Matching powers in a factorization for a sextic potential in two dimensions

A particle in two dimensions has H = −∇² + V with V = 4r⁶ − 6r⁵ − 7r⁴/4 + 15r³/4 − 7r² + 9r/2 (ħ²/2m = 1). E₀ is its lowest energy. Choose the factorization so as to cancel as much of V as possible. Does it give E₀ exactly?

Bounds are rounded outwards (lower ones down, upper ones up). Gaps and percentages come from the rounded numbers as printed.

The ground state has no node, so work among radial states. Here ∇²ψ = ψ″ + ψ′/r, with weight r.

For real W(r), integrating ‖ψ′ + Wψ‖² by parts gives H = A†A + U, with A = d/dr + W and U = V + div W − W², where div W = W′ + W/r (it is enough to treat ψ that vanish near r = 0). As A†A ≥ 0, E₀ ≥ inf U, and a number lies under U if the difference can be written with no negative term. Take W = ar³ + br² + kr, and cancel the coefficients in U of
  r⁶: 4 − a² = 0, take a = 2
  r⁵: −2ab − 6 = −4b − 6 = 0, so b = −3/2
  r⁴: −2ak − b² − 7/4 = −4k − 4 = 0, so k = −1

With W = 2r³ − 3r²/2 − r,
  div W = 8r² − 9r/2 − 2 and W² = 4r⁶ − 6r⁵ − 7r⁴/4 + 3r³ + r²
  U = 3r³/4 − 2
  U + 2 = 3r³/4 ≥ 0
so E₀ ≥ −2, though not with equality, as U isn't constant.

It pays to cancel less. For W = 2r³ − 13r²/6,
  div W = 8r² − 13r/2 and W² = 4r⁶ − 26r⁵/3 + 169r⁴/36
  U = 8r⁵/3 − 58r⁴/9 + 15r³/4 + r² − 2r
  U + 5/4 = 8r⁵/3 − 58r⁴/9 + 15r³/4 + r² − 2r + 5/4 = (4/5)(r − 5/4)² + (8/3)r³(r − 5/4)² + (2/9)r²(r − 15/16)² + 3r²/640 ≥ 0
so E₀ ≥ −5/4 = −1.25.

Upper bound. The mean energy of any trial state is at least E₀. The state ψ = e^(−a²r²/2) has ⟨rⁿ⁺²⟩/⟨rⁿ⟩ = (n + 2)/(2a²) and ⟨r⟩ = √π/(2a), and kinetic energy a². So ⟨H⟩ = a² + 24/a⁶ − 45√π/(4a⁵) − 7/(2a⁴) + 45√π/(16a³) − 7/a² + 9√π/(4a), which has a minimum near a = 1.21, and a = 4/3 gives E₀ ≤ 16/9 + 2187/512 − 10935√π/4096 − 567/512 + 1215√π/1024 − 63/16 + 27√π/16 < 1.37.

So −1.25 ≤ E₀ ≤ 1.37, a gap of 49% of the zero-point energy (5.34). Numerically (uncertified) E₀ ≈ −0.674. On the same scale the lower bounds −2.00 and −1.25 miss it by 25% and 11%, and the upper by 38%.